Bounds on the spin states of a tetrahedron of two-orbital ions with nine electrons

The cluster has eight orbitals and nine electrons, with model parameters in eV:
- ions A, C and D: orbitals a and b at ε = 0, with b raised by 0.5; U = 2, J = 0.3
- ion B: orbitals a and b at ε = 0, with b raised by 0.5; U = 2, J = 0.3
Each atom has Σ εᵢnᵢ + U Σ nᵢ↑nᵢ↓, plus Kanamori's (U − 5J/2)nᵢnⱼ − 2J Sᵢ·Sⱼ + J(c†ᵢ↑c†ᵢ↓cⱼ↓cⱼ↑ + h.c.) for each pair of its orbitals. The hopping −t Σσ (c†ᵢσ cⱼσ + h.c.) has t = 1.4 for A(a)–B(a), B(a)–C(a), C(a)–D(a), A(a)–D(a), A(a)–C(a) and B(a)–D(a); t = 0.35 for A(b)–B(b), B(b)–C(b), C(b)–D(b), A(b)–D(b), A(b)–C(b) and B(b)–D(b).

E(S) is this finite model's lowest energy with total spin S, measured from 9.8 eV, the rounded minimum without hopping. Which spin is lowest, and how much of the Hilbert space does a proof need?

Bounds are rounded outwards (lower ones down, upper ones up, after a tiny safety margin that can shift even round values). Unless stated otherwise, differences and percentages come from the printed numbers.

Write n(s) for an atom with n electrons and spin s. The atomic multiplets used below are
- A, C and D: 1(1/2) at 0 and 0.5; 2(1) at 1.6; 2(0) at 1.917, 2.2 and 3.083; 3(1/2) at 5 and 5.5; 4(0) at 10
- B: 2(1) at 1.6; 3(1/2) at 5

Sort the states of spin S into classes by the multiplet on each atom, merging classes that differ by a symmetry of the bond pattern. If a state's parts have lengths xₖ, then ⟨H⟩ ≥ Σ fₖxₖ² − 2Σ τₖₗxₖxₗ, where fₖ is class k's atomic energy and τₖₗ, for l < k, is the norm of the hopping between two classes. So this comparison matrix's lowest eigenvalue bounds E(S) from below. H also conserves the parity of the electron count in each of {A(a), B(a), C(a), D(a)} and {A(b), B(b), C(b), D(b)}, so each parity sector can have its own matrix, and E(S) is at least the least of their bounds. Numerically a lowest state lies in (even, odd) for S = 3/2 and (odd, even) for S = 7/2. There the matrix has 32 classes for S = 3/2 and one class for S = 7/2, of which the table lists the main ones. Hopping within a class lowers f by the amount shown.

class | A B C D | f | τ to earlier rows, S = 3/2 | τ to earlier rows, S = 7/2 | x² at the bound, S = 3/2 | true weight
1 | 3(1/2) 2(1) 2(1) 2(1) | 0 | no such state | 4.20 within | – | –
2 | 3(1/2) 2(1) 2(1) 2(0) | 0.317 | 2.36 within | no such state | 0.035 | 0.047
3 | 3(1/2) 2(1) 2(1) 2(1) | 0.5 | 0.647 to 2, 0.700 within | no such state | 0.064 | 0.346
4 | 3(1/2) 2(1) 2(0) 2(0) | 0.917 | 1.57 to 2, 2.43 within | no such state | 0.032 | 0.003
5 | 3(1/2) 2(1) 2(1) 2(0) | 1.1 | 0.264 to 2, 0.429 to 3, 0.591 to 4, 0.670 within | no such state | 0.093 | 0.067
6 | 3(1/2) 2(1) 2(1) 2(0) | 1.483 | 0.0900 to 2, 2.34 to 3, 0.954 to 5, 2.12 within | no such state | 0.086 | 0.257
7 | 3(1/2) 2(1) 2(0) 2(0) | 1.7 | 0.374 to 4, 0.553 to 5, 0.700 within | no such state | 0.029 | 0.0005
8 | 3(1/2) 3(1/2) 2(1) 1(1/2) | 1.8 | 3.16 to 2, 2.07 to 4, 0.874 to 6, 1.66 within | no such state | 0.030 | 0.0002
9 | 3(1/2) 2(1) 2(0) 2(0) | 2.083 | 0.0900 to 4, 2.13 to 5, 1.57 to 6, 1.35 to 7, 0.572 to 8, 2.12 within | no such state | 0.080 | 0.011
10 | 3(1/2) 3(1/2) 2(1) 1(1/2) | 2.8 | 0.661 to 2, 3.13 to 3, 0.467 to 4, 2.80 to 5, 2.39 to 6, 1.40 to 7, 1.69 to 9, 2.51 within | no such state | 0.218 | 0.135
11 | 3(1/2) 3(1/2) 2(0) 1(1/2) | 3.4 | 0.467 to 4, 1.98 to 5, 2.42 to 7, 1.69 to 9, 1.95 to 10, 1.34 within | no such state | 0.059 | 0.008
12 | 3(1/2) 3(1/2) 2(0) 1(1/2) | 3.783 | 2.80 to 6, 0.458 to 8, 2.80 to 9, 2.34 to 10, 1.35 to 11, 0.350 within | no such state | 0.044 | 0.020
13 | 4(0) 2(1) 2(1) 1(1/2) | 3.9 | 0.0934 to 2, 2.42 to 3, 0.990 to 5, 0.337 to 6, 2.47 to 10, 2.10 within | no such state | 0.048 | 0.065
14 | 4(0) 2(1) 2(0) 1(1/2) | 4.5 | 0.0934 to 4, 2.21 to 5, 1.40 to 7, 0.337 to 9, 1.75 to 10, 1.75 to 11, 1.57 to 13, 2.10 within | no such state | 0.045 | 0.0007
the rest | … | … | … | … | 0.137 | 0.040

With their entries unrounded, the whole matrices' lowest eigenvalues are at least −12.3055 and −4.2001. Next, keep all states below a cut in f. Alone they give an upper bound. Keeping their coupling to the rest, whose own block is replaced by floors from its comparison matrix, gives a lower bound. For S = 3/2 the cuts keep 148, 736, 1232 and 1344 of 1344 states. The last row is a verified diagonalization, and the others took 40 s in all.

method | E(1/2) | E(3/2) | E(5/2) | E(7/2)
classes by charge alone | ≥ −12.1031 | ≥ −11.4170 | ≥ −8.5232 | ≥ −4.2001
classes by multiplet | ≥ −13.3188 | ≥ −12.3055 | ≥ −8.1959 | ≥ −4.2001
classes by multiplet and parity | ≥ −13.3188 | ≥ −12.3055 | ≥ −8.1959 | ≥ −4.2001
cut at 1 eV | [−13.319, −3.183] | [−12.306, −3.740] | [−6.576, −4.067] | [−4.2001, −4.1999]
cut at 3 eV | [−9.784, −4.020] | [−7.425, −4.234] | [−4.951, −4.281] | [−4.2001, −4.1999]
cut at 6 eV | [−5.702, −4.564] | [−4.7744, −4.7158] | [−4.7674, −4.7673] | [−4.2001, −4.1999]
cut at 10 eV | [−4.6165, −4.6154] | [−4.7717, −4.7716] | [−4.7674, −4.7673] | [−4.2001, −4.1999]
all states | [−4.61642, −4.61641] | [−4.77169, −4.77168] | [−4.76740, −4.76739] | [−4.20001, −4.19999]

For S = 3/2 the multiplet bound in the sector shown misses the last row's upper end by 7.53382 eV, or 158% of |E(3/2)|, which measures the gain from hopping. Making the true state's couplings between classes all negative accounts for 3% of the unrounded slack; that part is interference around loops of classes. Finer classes needn't help: for S = 1/2 and 3/2, splitting the charge classes by multiplet lowers the bound. The ground state is a quartet, and the sextet is 4.28 to 4.30 meV higher. Given its upper bound, the rows down to the cut at 10 eV already exclude the other spins shown. Comparing the bounds by multiplet and parity with each other would wrongly favour S = 1/2.

With every hopping scaled, the bound by multiplet and parity and a numerical eigenvector give these brackets.

factor | E(1/2) | E(3/2) | E(5/2) | E(7/2) | width/|E(3/2)|
0.25 | [−1.810, −0.815] | [−1.866, −0.922] | [−1.574, −0.990] | [−1.05001, −1.04999] | 102%
0.5 | [−5.322, −1.891] | [−5.014, −2.044] | [−3.709, −2.098] | [−2.10001, −2.09999] | 145%
1.5 | [−21.504, −8.713] | [−19.731, −8.424] | [−12.745, −7.982] | [−6.30001, −6.29999] | 134%
2 | [−29.743, −13.044] | [−27.190, −12.214] | [−17.311, −11.250] | [−8.40001, −8.39999] | 123%